A Delsarte–Yudin test of orthogonal simplices with 2, 3 and 5 vertices as a ground state of 1/r on S⁶

N = 10 classical particles lie on the unit sphere in ℝ⁷, and r is the chord between two. The energy E sums 1/r over all 45 pairs, and E₀ is its minimum. The candidate is the vertices of regular simplices of 2, 3 and 5 points, centred at 0 in mutually orthogonal subspaces.

Bounds are rounded outwards (lower ones down, upper ones up). Unlike other decimals, differences from a bound (also as percentages) use its printed value, and shares of the slack are rounded so that they add up.

The simplices contain 1 pair with inner product −1, 3 pairs with inner product −1/2 and 10 pairs with inner product −1/4, and the other 31 pairs are orthogonal.

With t = x·y = 1 − r²/2, a pair has f(t) = 1/(2 − 2t)^(1/2). The zonal polynomials of S⁶ are P₁ = t, P₂ = (7t² − 1)/6, P₃ = (3t³ − t)/2, … Decimals are calculated from unrounded values, and then rounded.
t | partners n (mean) | f | P₂ | P₃
−1 | 1/5 | 0.5 | 1 | −1
−1/2 | 3/5 | 0.5773503 | 1/8 | 1/16
−1/4 | 2 | 0.6324555 | −3/32 | 13/128
0 | 31/5 | 0.7071068 | −1/6 | 0
So E/N = ½ Σ n f = 3.047692. The candidate's structure factors S_k = 1 + Σ n P_k are S₁ = 0, S₂ = 13/240, S₃ = 333/320, so it's a 1-design. Any configuration's S_k are sums of squares, and for h = Σ c_k P_k,
2E/N = 10c₀ − h(1) + Σ n (f − h) + Σ_(k≥1) c_k S_k.
A bound needs h ≤ f and c₁, c₂, … ≥ 0.

Interpolating f at its own −1, −1/2, −1/2, −1/4, −1/4, 0, 0 gives Newton coefficients 0.5, 0.1547005, 0.0754991, 0.04851299, 0.03324027, 0.02885929, 0.02580872, and h = 0.7533541 + 0.4396519 P₁ + 0.3111066 P₂ + 0.1917874 P₃ + 0.09254782 P₄ + 0.0313447 P₅ + 0.005775377 P₆. It proves E₀/N ≥ 2.8539, and misses the candidate by (c₂S₂ + c₃S₃ + c₄S₄ + c₅S₅ + c₆S₆)/2 ≈ 0.194.

In an ideal 2-design, the 9 partners would have Σt = −1, Σt² = 3/7. Radau quadrature puts them at −1 and the root of 14t + 1, with weights 0.38, 8.62. The divided differences of f at −1, −1/14, −1/14 are
order 0: 0.5, 0.6831301, 0.6831301
order 1: 0.197217, 0.318794
order 2: 0.1309291
Newton's products expand as
t + 1 = 1 + P₁
(t + 1)(t + 1/14) = 3/14 + (15/14) P₁ + (6/7) P₂
So h = 0.7252732 + 0.3374982 P₁ + 0.112225 P₂. The slack f − h = (t + 1)(t + 1/14)² f⁽³⁾(ξ)/6 is nonnegative, like every derivative of f. Hence E₀/N ≥ (10c₀ − h(1))/2 ≈ (10 × 0.7252732 − 1.174996)/2, and
3.03886 ≤ E₀/N ≤ 3.04770.

These bounds differ by 0.00884, which is 2.3% of the 0.381 saved over random positions. Of the slack, 23.1% comes from t = −1/2, 23.6% from t = −1/4, 18.9% from t = 0 and 34.4% from S₂. The candidate is not a ground state: numerical descent reaches a verified E/N ≤ 3.04729, which is below the candidate's E/N by 0.00040, or 4.5% of the gap. So 3.03886 ≤ E₀/N ≤ 3.04729.

Lower degrees give 3.018 (degree 1, contacts at −0.111).